Barta's bound for the XY model on a 14-site fragment of the body-centred cubic lattice

For 14 spins 1/2, H = Σ (SᵢˣSⱼˣ + SᵢʸSⱼʸ) over 26 bonds: 1–2, 1–3, 1–4, 2–5, 2–6, 2–7, 2–8, 3–7, 3–8, 3–9, 3–10, 4–8, 4–10, 5–11, 5–12, 6–12, 7–11, 7–12, 7–13, 8–12, 8–13, 9–13, 10–13, 11–14, 12–14, 13–14. Bound the lowest energy E with total Sᶻ = 0, and the step from E to the lowest energy with Sᶻ = 1.

Bounds are rounded outwards (lower ones down, upper ones up) unless marked “about”. Errors and the step's range come from the printed bounds.

Rotating the sublattice {2,3,4,11,12,13} by π about z (Marshall) makes every exchange element −1/2, so E ≥ min Hψ/ψ for any ψ > 0 on the 3432 configurations with 7 spins down. If a counts antiparallel bonds, ψ = 1 has Hψ/ψ = −0.5a. As a is at most 24 and averages 26×2×7×7/(14×13) = 14, −12 ≤ E ≤ −7.000.

Take ψ = tᵃ with t = 1.1. Exchanging an antiparallel bond's spins adds −½t^(the change in a) to the diagonal energy. The worst configuration at each a:
a | configurations | down spins of the worst | Hψ/ψ
24 | 4 | {2,3,4,6,11,12,13} | −½(8t⁻⁴ + 2t⁻⁵ + 10t⁻⁶ + 4t⁻⁸) ≥ −7.109
23 | 8 | {1,5…10} | −½(t⁻² + 2t⁻³ + 5t⁻⁴ + 2t⁻⁵ + 9t⁻⁶ + 4t⁻⁸) ≥ −6.967
21 | 8 | {1,6…11} | −½(2t² + t⁻¹ + t⁻² + 2t⁻³ + 7t⁻⁴ + t⁻⁵ + 6t⁻⁶ + t⁻⁸) ≥ −7.457
20 | 38 | {1,2,8…12} | −½(2 + 2t⁻¹ + 10t⁻² + 2t⁻³ + 4t⁻⁴) ≥ −8.159
19 | 48 | {1,6,8…12} | −½(t² + t + 3 + t⁻¹ + 6t⁻² + t⁻³ + 6t⁻⁴) ≥ −8.014
18 | 138 | {1,3,5,6,8,11,13} | −½(8 + 2t⁻¹ + 6t⁻² + 2t⁻³) ≥ −8.140
17 | 168 | {1,6,8,9,11,12,13} | −½(t² + 2t + 6 + 7t⁻² + t⁻⁴) ≥ −7.940
16 | 350 | {1,4,5,7,9,12,13} | −½(2t + 14) ≥ −8.100
15 | 492 | {3,4,6,7,9,11,12} | −½(2t⁴ + 2t³ + 8 + 3t⁻²) ≥ −8.035
14 | 718 | {1,3,6,7,10,11,12} | −½(2t⁴ + t³ + 3t² + t + 7) ≥ −7.995
13 | 628 | {2,4,5,6,9,10,11} | −½(t⁴ + t³ + 7t² + 2t + 2) ≥ −7.733
12 | 458 | {1,2,3,6,7,10,11} | −½(4t⁴ + 2t³ + 4t² + 2) ≥ −7.680
11 | 212 | {1,2,3,6,7,9,11} | −½(6t⁴ + 2t³ + 2t² + 1) ≥ −7.434
10 | 126 | {1,2,3,5,7,9,11} | −½(8t⁴ + 2t³) ≥ −7.188
9 | 20 | {1,2,3,4,6,8,9} | −½(5t⁴ + 2t³ + 2t²) ≥ −6.202
8 | 14 | {1,2,4,5,6,8,12} | −½(2t⁶ + 6t⁴) ≥ −6.164
6 | 2 | {1,3,4,8,9,10,13} | −½(2t⁶ + 4t⁴) ≥ −4.700
So E ≥ −8.159. Raising t worsens the row a = 16, and lowering it a = 20. Numerically, those values of a hold 15% and 3.7% of the true state's weight.

For comparison, a star of d bonds with Sᶻ = m has its lowest level at −Δ/4 − ½√((d+1)²/4 + (Δ² − 1)m²) if |m| ≤ (d − 1)/2, where Δ = 0 is the zz coupling. Its polarized states, at Δd/4, lie higher. H is the sum of the stars of 3 and 5 bonds around {2,3,4,11,12,13}, with the minima −4/4 and −6/4, so E ≥ −2×1 − 4×1.5 = −8.

The eigenvector certifies −7.36509 ≤ E ≤ −7.36508. Barta's and Rayleigh's bounds, each optimized, with parameters counted after symmetry and errors relative to that upper end:
  tᵃ (1 parameter): −8.105 (10%) and −7.288 (1.0%)
  a factor per bond (13 parameters, 0.1 s): −7.879 (7.0%) and −7.321 (0.60%)
  + pairs at distance 2 (33 parameters, 0.4 s): −7.560 (2.6%) and −7.3605 (0.062%)
  + all pairs (42 parameters, 0.4 s): −7.491 (1.7%) and −7.3634 (0.023%)
Rayleigh's best t is about 1.110, and at its unrounded value Barta's bound is about −8.110.

With 6 spins down, such functions give [−7.37, −7.2221]. So by them alone the step lies between −7.37 + 7.3634 = −0.0066 and −7.2221 + 7.491 = 0.2689, which doesn't even show its sign. That sector's eigenvector certifies [−7.22437, −7.22436], and the two eigenvectors narrow the difference to [0.14071, 0.14073].